Error bounds on the occupation of π₄ in chloroprene

Chloroprene, C₄H₅Cl, is the planar all-trans zigzag CH₂–C(Cl)–CH–CH₂, numbered 1 to 4 in that order, with Cl5 on C2. Its chain bonds lie in the yz plane at ±30° to +y, with the even atoms towards +z, and all its angles are 120°. It has C1–C2 = 1.35, C2–C3 = 1.47, C3–C4 = 1.35, C2–Cl5 = 1.75 and C–H = 1.09 Å. Ĥ is the Coulomb Hamiltonian of 6 π electrons (40 more are frozen) in 5 orbitals: π₁² π₂² π₃² of Hartree–Fock (RHF) in cc-pVDZ, and the 2 virtual π combinations closest to the STO-3G space. Its rounded integrals define a finite-basis problem, not the continuum one. Energies are in mEh, with totals counted from E(RHF) = −613.849 Eh. The Fock levels are π₁ −523 (53% on Cl5), π₂ −417 (40% on Cl5), π₃ −328 (35% on C1), π₄ 201 (34% on C1) and π₅ 358 (34% on C3). Percentages are uncertified weights of orbitals on atoms and, below, of vectors in excitations i → a of the RHF determinant (only the largest are listed).

ψ is the lowest of 50 ¹A′ states (in Cs), and A is the occupation of π₄, the number of electrons in that orbital. Operators are projected on these states. Enclose ⟨A⟩ in ψ from the means E, a and standard deviations σ, Δ of Ĥ, A in trial states φ: the normalized Møller–Plesset wavefunctions through a given order. A sharp floor under the second level may be used. Bounds are rounded outwards. Widths are taken from the printed bounds; other table entries, intermediate steps and diagnostics use unrounded values.

As an exception, ratios quoted in the text come from the printed numbers. Bounds on sin θ are rounded up, and the worst-case cos θ down.

The one-electron matrix of A has the rounded eigenvalues 0 (×4), 1. Filling the unrounded ones from either end with 3 pairs gives A₋ = 0 ≤ A ≤ A₊ = 2. The determinant is an eigenstate of A, with Δ = 0, and its σ² = 192² is 23% π₂ π₃ → π₄ π₅, 19% π₃² → π₄² and 14% π₁ π₃ → π₄ π₅. The second ¹A′ level (25% π₂ → π₄), rounded down, is β = 280. A verified Cholesky factorization of Ĥ − β plus a rank-one term proves that only ψ lies below it (this step needs the whole matrix, and is not timed below).

Write ψ = φ cos θ + χ sin θ, with χ ⊥ φ. Any admixture of levels above β adds to the spread of φ's energy, so (Temple, Eckart) tan θ ≤ σ/(β − E), which for order 1 is 89.31/(280 + 40.5): at worst, sin θ = 0.269 and cos θ = 0.9631. If B ⪰ 0 has mean b in φ, Cauchy–Schwarz gives ⟨B⟩ ≥ ⟨ψ|B|φ⟩²/b ≥ (b cos θ − Δ sin θ)²/b for a positive bracket (Weinhold). Here a = 0.027 and Δ = 0.2116. For B = A the bracket is 0.027×0.9631 − 0.2116×0.269 = −0.031, which adds nothing to A₋. For B = 2 − A the bracket is 1.973×0.9631 − 0.2116×0.269 = 1.843, so ⟨A⟩ ≤ 2 − 1.843²/1.973 ≈ 0.28.

The same steps for each trial state, with the milliseconds taken to find it, give:
φ | dimension | ms | E | σ | a | Δ | sin θ ≤ | lower | upper
RHF | 1 | <0.1 | 0.0 | 192 | 0.000 | 0 | 0.567 | A₋ | 0.65
order 1 | 28 | <0.1 | −40.5 | 89.3 | 0.027 | 0.212 | 0.269 | A₋ | 0.28
order 2 | 50 | <0.1 | −49.4 | 44.2 | 0.058 | 0.306 | 0.134 | A₋ | 0.18
order 3 | 50 | <0.1 | −51.4 | 22.6 | 0.077 | 0.350 | 0.0680 | 0.036 | 0.133
order 4 | 50 | <0.1 | −51.9 | 11.4 | 0.086 | 0.370 | 0.0345 | 0.062 | 0.115
order 6 | 50 | 0.1 | −52.0 | 2.70 | 0.093 | 0.383 | 0.00812 | 0.086 | 0.100
order 8 | 50 | 0.2 | −52.0 | 0.601 | 0.0939 | 0.385 | 0.00181 | 0.0925 | 0.0954

The width at order 8 is 3.1% of 0.0941, the distance from RHF's 0 to the uncertified true 0.0941.

Diagonalization (uncertified) gives E₀ = −52.01 and ⟨A⟩ = 0.09405, and locates the slack. For some of the trial states, the table compares the bound on sin θ that an exact E₀ would allow with the true value, and then shows what the error χ is made of and how much it changes ⟨A⟩:
φ | E − E₀ | Eckart's √((E − E₀)/(β − E₀)) | true sin θ | χ | cosine of χ and (A − a)φ | linear term, sin 2θ ⟨χ, Aφ⟩ | ⟨A⟩ − a
order 1 | 11 | 0.19 | 0.13 | 90% doubles | 0.82 | 0.045 | 0.067
order 2 | 2.7 | 0.090 | 0.062 | 81% doubles | 0.81 | 0.031 | 0.036
order 3 | 0.62 | 0.044 | 0.030 | 72% doubles | 0.78 | 0.016 | 0.017
order 4 | 0.14 | 0.021 | 0.014 | 66% doubles | 0.70 | 0.0074 | 0.0077
order 6 | 0.0080 | 0.0050 | 0.0037 | 63% doubles | 0.41 | 0.0012 | 0.0012

At order 2, the bound on sin θ is 2.2 times the truth: it allows for an error only 332 above E₀, while the root-mean-square excitation is 709.

With order 8's sin θ ≤ 0.00181, other observables are bounded too:
observable | range | RHF | a | Δ | lower | upper
quadrupole moment Θ_xx, ½Σq(3x² − r²) over all charges q, about the centre of nuclear charge (in ea₀²) | [−12.5, 8.3] | −5.05 | −4.864 | 3.79 | −4.878 | −4.850
dipole moment μ_y, Σqy over all charges q, about the centre of nuclear charge (in D) | [−23.6, 23.6] | 0.22 | 0.153 | 5.11 | 0.134 | 0.172

Varying C1–C2, with new orbitals, order 8 gives:
C1–C2 | β − E | σ | sin θ ≤ | range | a | Δ | lower | upper
1.20 Å | 393 | 0.424 | 0.00108 | [0, 2] | 0.0772 | 0.354 | 0.0763 | 0.0780
1.35 Å | 332 | 0.601 | 0.00181 | [0, 2] | 0.0939 | 0.385 | 0.0925 | 0.0954
1.50 Å | 284 | 0.807 | 0.00284 | [0, 2] | 0.1251 | 0.450 | 0.1225 | 0.1278
1.60 Å | 260 | 0.955 | 0.00368 | [0, 2] | 0.1537 | 0.502 | 0.1500 | 0.1575

So ⟨A⟩ rises at each step from 1.20 Å to 1.60 Å.